Bounds without integrals for an oscillator with a non-polynomial term in three dimensions

(a) A particle in three dimensions has H = −∇² + V with V = 2r² + 16/√(1 + r²) (ħ²/2m = 1). E₀ is its lowest energy with angular momentum ℓ = 1. Enclose E₀ between the extremes of local energies.
(b) As in (a), with V = 4r² + 16/√(1 + r²).
(c) As in (a), with V = 9r² + 16/√(1 + r²).

Bounds are rounded outwards (lower ones down, upper ones up). Gaps and percentages come from the rounded numbers as printed.

(a) Writing ψ = rYf(r), with Y a spherical harmonic, makes f a radial function in 5 dimensions, with ∇²f = f″ + 4f′/r and weight r⁴. Put y = 1/√(1 + r²) ∈ (0, 1], so that y′ = −ry³, r² = 1/y² − 1 and V = 2/y² − 2 + 16y.

The positive function φ = exp(−∫W dr) has the local energy U = Hφ/φ = V + div W − W², where div W = W′ + 4W/r. Barta's inequality gives E₀ ≥ inf U. If φ has finite energy, its energy is an average of U, so E₀ ≤ sup U too.

With W = r(a + by²), U = (2 − a²)/y² + a² − 2ab + 5a − 2 + 16y + (2ab − b² + 3b)y² + (b² + 2b)y⁴, and inf U is largest near a = 1.22 and b = −1.12. For W = r(6/5 − 16y²/15),
  div W = 6 − 16y²/5 − 32y⁴/15 and W² = 36/(25y²) − 4 + 832y²/225 − 256y⁴/225
  U = 14/(25y²) + 8 + 16y − 1552y²/225 − 224y⁴/225
  y²(U − 411/25) = 14/25 − 211y²/25 + 16y³ − 1552y⁴/225 − 224y⁶/225 = (y − 1/2)²[(1 − y)(232/225 + 2168y/225 + 448y²/225 + 224y³/225) + 416/675] + (289/675)(y − 10/17)² ≥ 0
so E₀ ≥ 411/25 = 16.44.

The same form can make sup U small instead. For W = r(17/12 − 11y²/6),
  div W = 85/12 − 11y²/2 − 11y⁴/3 and W² = 289/(144y²) − 1037/144 + 77y²/9 − 121y⁴/36
  U = −1/(144y²) + 1769/144 + 16y − 253y²/18 − 11y⁴/36
  y²(269/16 − U) = 1/144 + 163y²/36 − 16y³ + 253y⁴/18 + 11y⁶/36 = y²(y − 1/2)²(5431/5040 + 11y/36 + 11y²/36) + (1849/140)y²(y − 293/516)² + 1/144 ≥ 0
so E₀ ≤ 269/16 < 16.82. Here W → ∞ as r → ∞, so φ decays.

So 16.44 ≤ E₀ ≤ 16.82, a gap of 11% of the height above the bottom of the well (3.48). Numerically (uncertified) E₀ ≈ 16.601. On the same scale the lower bound misses it by 4.6%, and the upper by 6.3%.

(b) Put y = 1/√(1 + r²) ∈ (0, 1], so that y′ = −ry³, r² = 1/y² − 1 and V = 4/y² − 4 + 16y.

With W = r(a + by²), U = (4 − a²)/y² + a² − 2ab + 5a − 4 + 16y + (2ab − b² + 3b)y² + (b² + 2b)y⁴, and inf U is largest near a = 1.80 and b = −0.876. For W = r(53/30 − 5y²/6),
  div W = 53/6 − 5y²/2 − 5y⁴/3 and W² = 2809/(900y²) − 5459/900 + 131y²/36 − 25y⁴/36
  U = 791/(900y²) + 9809/900 + 16y − 221y²/36 − 35y⁴/36
  y²(U − 247/12) = 791/900 − 2179y²/225 + 16y³ − 221y⁴/36 − 35y⁶/36 = (y − 3/5)²[(1 − y)(1381/900 + 1679y/180 + 77y²/36 + 35y³/36) + 107839/272250] + (19663/60500)(y − 598/795)² ≥ 0
so E₀ ≥ 247/12 > 20.58.

The same form can make sup U small instead. For W = r(2 − 3y²/2),
  div W = 10 − 9y²/2 − 3y⁴ and W² = 4/y² − 10 + 33y²/4 − 9y⁴/4
  U = 16 + 16y − 51y²/4 − 3y⁴/4
  251/12 − U = 59/12 − 16y + 51y²/4 + 3y⁴/4 = (3/4)(y² − 1/3)² + (53/4)(y − 32/53)² + 1/318 ≥ 0
so E₀ ≤ 251/12 < 20.92. Here W → ∞ as r → ∞, so φ decays.

So 20.58 ≤ E₀ ≤ 20.92, a gap of 6.0% of the height above the bottom of the well (5.66). Numerically (uncertified) E₀ ≈ 20.710. On the same scale the lower bound misses it by 2.3%, and the upper by 3.7%.

(c) Put y = 1/√(1 + r²) ∈ (0, 1], so that y′ = −ry³, r² = 1/y² − 1 and V = 9/y² − 9 + 16y.

With W = r(a + by²), U = (9 − a²)/y² + a² − 2ab + 5a − 9 + 16y + (2ab − b² + 3b)y² + (b² + 2b)y⁴, and inf U is largest near a = 2.82 and b = −0.640. For W = r(113/40 − 13y²/20),
  div W = 113/8 − 39y²/20 − 13y⁴/10 and W² = 12769/(1600y²) − 3729/320 + 819y²/200 − 169y⁴/400
  U = 1631/(1600y²) + 5369/320 + 16y − 1209y²/200 − 351y⁴/400
  y²(U − 215/8) = 1631/1600 − 3231y²/320 + 16y³ − 1209y⁴/200 − 351y⁶/400 = (1 − y)[(y − 2/3)²(918791/416000 + 741y/80 + 819y²/400 + 351y³/400) + (64009/416000)(y − 376/759)²] ≥ 0
so E₀ ≥ 215/8 = 26.875.

The same form can make sup U small instead. For W = r(3 − y²),
  div W = 15 − 3y² − 2y⁴ and W² = 9/y² − 15 + 7y² − y⁴
  U = 21 + 16y − 10y² − y⁴
  2707/100 − U = 607/100 − 16y + 10y² + y⁴ = (y² − 1/2)² + 11(y − 8/11)² + 1/550 ≥ 0
so E₀ ≤ 2707/100 = 27.07. Here W → ∞ as r → ∞, so φ decays.

So 26.875 ≤ E₀ ≤ 27.070, a gap of 1.8% of the height above the bottom of the well (10.9). Numerically (uncertified) E₀ ≈ 26.9309. On the same scale the lower bound misses it by 0.51%, and the upper by 1.3%.